Temple's bound for H₆⁵⁺ as a piece of the face-centred cubic lattice

Nuclei 1–6, each of charge 1, are fixed at (0,0,0), (0,1,1), (0,2,0), (1,0,1), (1,2,1) and (2,1,1), in units of 3/√2. An electron in ℝ³, at distances r₁, …, r₆ from them, has H = −½Δ − 1/r₁ − … − 1/r₆ in atomic units. We enclose its ground energy E from a trial function's mean ⟨H⟩ and variance σ².

Bounds are rounded outwards (lower ones down, upper ones up), and gaps come from the printed numbers. Each basis's ⟨H⟩ and Eckart's numerator are rounded up, and ρ and Eckart's denominator down.

The point group Cs makes the sites within {1,3} and {4,5} equivalent. The distances, which the sums use unrounded, are
site | to 1 | to 2 | to 3 | to 4 | to 5 | to 6 | others' charge/distance, summed | ⟨H⟩ in its 1s orbital
1 | 0 | 3 | 4.24 | 3 | 5.20 | 5.20 | 1.29 | −1.78
2 | 3 | 0 | 3 | 3 | 3 | 4.24 | 1.57 | −2.06
4 | 3 | 3 | 5.20 | 0 | 4.24 | 3 | 1.43 | −1.92
6 | 5.20 | 4.24 | 5.20 | 3 | 3 | 0 | 1.29 | −1.78

The ground state has no node, so the group leaves it unchanged, and all trial functions below are invariant too. If ρ is at most the next level of that symmetry, then ⟨(H−E)(H−ρ)⟩ ≥ 0, so E ≥ ⟨H⟩ − σ²/(ρ − ⟨H⟩) once ⟨H⟩ < ρ. Birman–Schwinger with N Sturmian shells on each of the 6 sites and a bounded tail certifies these floors under the first three such levels:
N | lowest | second | third | time
2 | −3.58 | −3.56 | −3.55 | 20 ms
4 | −2.33 | −2.15 | −2.07 | 20 ms
6 | −2.23 | −1.96 | −1.81 | 80 ms
8 | −2.22 | −1.93 | −1.76 | 0.3 s
10 | −2.207 | −1.912 | −1.747 | 1.7 s
So take ρ = −1.92.

As a first trial function u, add up
3e^(−0.8rᵢ²) for i = 1,3;
2e^(−0.1r₂²) + 10e^(−0.8r₂²);
e^(−0.1rᵢ²) + 5e^(−0.8rᵢ²) for i = 4,5;
2e^(−0.8r₆²).
With T = −½Δ and V = T − H, normalized u has ⟨T⟩ = 0.369, ⟨V⟩ = 2.440, ‖Tu‖² = 0.577, 2⟨Tu,Vu⟩ = 2.622 and ⟨V²⟩ = 6.757. So ⟨H⟩ is in [−2.072, −2.071] and σ² = ‖Hu‖² − ⟨H⟩² ≈ 0.577 − 2.622 + 6.757 − 4.291, from unrounded integrals, is at most 0.422, which gives E ≥ −2.072 − 0.422/0.151 ≥ −4.87.

Now give each site Gaussians with exponents 0.02×2.5ʲ, j = 0–31 for s, 1–10 for p, 1–6 for d and 2–4 for f, and keep their combinations of that symmetry; the interval integrals take 10 s. Temple uses the Ritz vector, and Lehmann's bound is Temple's maximized over the basis, which grows in j or in angular momentum, whichever gives the smaller σ². The split is the percentage of σ² within 0.12 of a site, from 0.12 to 1.2, and beyond 1.2 (uncertified).
basis | size | ⟨H⟩ | σ² ≤ | split | Temple | Lehmann | its gap/(−E)
s, j≤3 | 16 | −2.100 | 0.320 | 30/50/20 | −3.88 | −3.77 | 76%
sp, j≤3 | 46 | −2.153 | 0.241 | 36/54/10 | −3.19 | −3.06 | 41%
sp, j≤6 | 88 | −2.198 | 0.174 | 84/14/2 | −2.83 | −2.69 | 22%
sp, j≤10 | 144 | −2.199 | 0.0387 | 88/3/9 | −2.34 | −2.33 | 6.0%
sp, j≤15 | 164 | −2.1996 | 0.00779 | 47/10/43 | −2.228 | −2.226 | 1.2%
spd, j≤15 | 260 | −2.2015 | 0.00388 | 93/2/5 | −2.216 | −2.215 | 0.61%
spd, j≤20 | 280 | −2.20153 | 0.000641 | 58/12/30 | −2.2039 | −2.2036 | 0.094%
spd, j≤25 | 300 | −2.201531 | 0.000317 | 16/24/60 | −2.20266 | −2.20244 | 0.041%
spdf, j≤25 | 366 | −2.201581 | 7.72×10⁻⁵ | 50/16/34 | −2.20186 | −2.20182 | 0.011%
spdf, j≤31 | 390 | −2.201581 | 4.26×10⁻⁵ | 10/29/61 | −2.20174 | −2.20170 | 0.0054%
In the last row Temple's bound is 4.26×10⁻⁵/0.282 ≈ 0.00015 under ⟨H⟩, and beats the Sturmian floor −2.207.

Raising the top exponent from 18626 to 1.8×10⁶ divides σ² by 6.1 and lifts Temple's bound by 0.012, while the unrounded ⟨H⟩ moves by 7×10⁻⁹. A missing cusp costs variance in proportion to (charge × ψ)² at the site. The best ψ has |ψ| = 0.12 at {1,3}, |ψ| = 0.39 at {2}, |ψ| = 0.20 at {4,5} and |ψ| = 0.096 at {6}, which, counting every site, predicts shares of 11%, 56%, 30% and 3%; within 0.12 of the sites, the row spd, j≤15 has 10%, 57%, 30% and 3%.

Leaving out some of the 390 functions moves the two unrounded bounds as follows:
left out | ⟨H⟩ rises by | Lehmann falls by
j>10 | 6.7×10⁻⁶ | 0.11
exponents up to 0.05 | 4.6×10⁻⁷ | 6.9×10⁻⁶
p | 0.0032 | 0.032
d | 0.0010 | 0.0063
f | 5.0×10⁻⁵ | 0.00062
those on {1,3} | 0.0057 | 0.012
those on {2} | 0.028 | 0.032
those on {4,5} | 0.016 | 0.022
those on {6} | 0.0018 | 0.0017

The second level's floor from N = 2, −3.56, is under E itself and can't serve as ρ. With ρ = −2.15 from N = 4, Temple's last gap would be 0.00083 in place of 0.00015. Lehmann's method with two levels under ρ = −1.75 gives E ≥ −2.20166. Its floor for the second level of this symmetry, with the second Ritz value, puts that level in [−1.90250, −1.90227], which is [0.29908, 0.29939] above E. By Eckart's inequality, at most (⟨H⟩ − E)/(ρ − E) ≤ 7.9×10⁻⁵/0.281 ≤ 0.00029 of the last Ritz vector's squared norm lies outside the true state. Altogether −2.20166 ≤ E ≤ −2.201581.